Freezing one spin at a time: a lower bound for an acyclic C₁₄H₁₆ dication in the Hubbard model

The neutral parent is C₁₄H₁₆, with the SMILES [CH2]C([CH2])=CC=C(C=CC=C)C=CC=C. Its 14 carbons, numbered in that order, have one π orbital each, and the 13 bonds are 1–2–3, 4–5–…–10, 11–12–13–14, 2–4 and 6–11. The Hamiltonian is H = −t Σ hᵢⱼ + U Σ nᵢ↑nᵢ↓, where hᵢⱼ = Σσ (c†ᵢσ cⱼσ + h.c.) hops along a bond. Here t = 1 and U = 4, so energies are in units of t.

We bound E₀, the lowest energy of this finite lattice model with 12 π electrons, from below using only 14×14 matrices.

Bounds are rounded outwards (lower ones down, upper ones up), unless marked “about”. Gaps and percentages come from the printed numbers.

The Hückel levels are ±2.120, ±1.794, ±1.618, ±1.334, ±0.710, ±0.618 and 0 (twice), so 12 free electrons close a shell below a gap of 0.618. Minimizing the one-body part and the interaction separately gives about −16.39. From above, the best determinant found, with Sᶻ = 1, gives −7.661 and a matrix-product state of bond dimension 200 gives E₀ ≤ −9.531, a correlation energy of 1.870.

Every multiplet has a state with six electrons of each spin. Write H = H↑ + H↓, where H↑ has the up spins' one-body terms and half of the interaction. The down electrons don't move in H↑ (a Falicov–Kimball model), so its minimum is found by freezing them on six atoms, raising those by 2, and filling the lowest six levels. H↓ has the same minimum. There are 3,003 patterns, in 1,163 symmetry classes, and all were bounded in interval arithmetic in 0.1 s. These are the lowest eight and the highest two. A bond is cut if just one of its ends holds a frozen electron.

frozen on | equivalent patterns | bonds cut | moving electrons there | energy ≥
{1, 3, 4, 8, 10, 14} | 2 | 8 | 0.72 | −5.6210
{1, 3, 8, 10, 12, 14} | 1 | 8 | 0.73 | −5.5917
{1, 3, 4, 6, 10, 14} | 1 | 9 | 0.75 | −5.5583
{1, 3, 6, 8, 10, 14} | 2 | 9 | 0.76 | −5.5299
{1, 3, 4, 8, 10, 12} | 2 | 9 | 0.78 | −5.5181
{1, 3, 4, 8, 10, 11} | 2 | 9 | 0.75 | −5.5069
{1, 3, 4, 6, 10, 12} | 2 | 10 | 0.81 | −5.4604
{1, 3, 4, 6, 8, 10} | 2 | 10 | 0.84 | −5.4566
{1, 6, 7, 8, 11, 12} | 2 | 4 | 1.03 | −4.3504
{2, 6, 7, 8, 11, 12} | 1 | 6 | 1.09 | −4.3475

With {1, 3, 4, 8, 10, 14} frozen, the filled levels are −1.980, −1.352, −1.055, −0.800, −0.238 and −0.196, and the next is 0.881. Before rounding, the filled levels add up to the table's first energy, so E₀ ≥ 2×(−5.6210) = −11.2420. That closes 75% of the distance from −16.39 to the upper bound and leaves 91% of the correlation energy.

Nothing yet makes the frozen and the moving electrons share one density, as the two spins do at Sᶻ = 0 in any multiplet. Adding Σ wᵢ(nᵢ↑ − nᵢ↓) to H↑ and subtracting it from H↓ leaves H unchanged, and keeps the halves mirror images. A moving electron now pays wᵢ and a frozen one −wᵢ. The table gives mean densities per spin and atom for the pattern above, each rounded on its own, and tuned values of w, with w₁ = 0.

equivalent atoms | frozen | moving | trial state | w
1, 3 | 1 | 0.09 | 0.35 | 0
2 | 0 | 0.75 | 0.37 | 0.22
4 | 1 | 0.16 | 0.44 | 0.12
5 | 0 | 0.74 | 0.44 | 0.13
6 | 0 | 0.47 | 0.40 | 0.17
7, 11 | 0 | 0.69 | 0.45 | 0.12
8, 12 | 1/2 | 0.32 | 0.44 | 0.13
9, 13 | 0 | 0.75 | 0.47 | 0.16
10, 14 | 1 | 0.11 | 0.47 | 0.05

lowest patterns now | bonds cut | filled levels' sum ≥ | Σw over the pattern | energy ≥
{1, 3, 4, 6, 8, 12} | 11 | −4.5913 | 0.55 | −5.1413
{1, 3, 4, 5, 7, 11} | 8 | −4.6471 | 0.49 | −5.1371
{1, 2, 5, 6, 8, 12} | 9 | −4.3564 | 0.78 | −5.1364
{1, 3, 4, 6, 9, 12} | 11 | −4.5559 | 0.58 | −5.1359
{1, 3, 4, 5, 9, 13} | 8 | −4.5639 | 0.57 | −5.1339
{7, 8, 10, 11, 12, 14} | 6 | −4.5332 | 0.6 | −5.1332

So E₀ ≥ 2×(−5.1413) = −10.2826, and the gap shrinks by 56%, to 40% of the correlation energy. For other U and electron numbers N the same steps give:

U | N | a lowest pattern at w = 0 | bonds cut | E₀ ≥ | with tuned w | E₀ ≤ (determinant)
−4 | 12 | {2, 5, 7, 9, 11, 13} | 13 | −32.741 | −32.234 | −30.065
0.5 | 12 | {1, 3, 4, 8, 10, 14} | 8 | −15.386 | −15.152 | −15.055
2 | 12 | {1, 3, 4, 8, 10, 14} | 8 | −13.112 | −12.351 | −11.120
8 | 12 | {1, 3, 4, 8, 10, 14} | 8 | −9.334 | −8.383 | −5.241
16 | 12 | {1, 3, 4, 8, 10, 14} | 8 | −7.902 | −7.411 | −4.369
4 | 10 | {1, 3, 7, 10, 14} | 6 | −12.371 | −11.346 | −8.937
4 | 14 | {1, 3, 5, 7, 9, 11, 13} | 12 | −8.481 | −8.481 | −6.065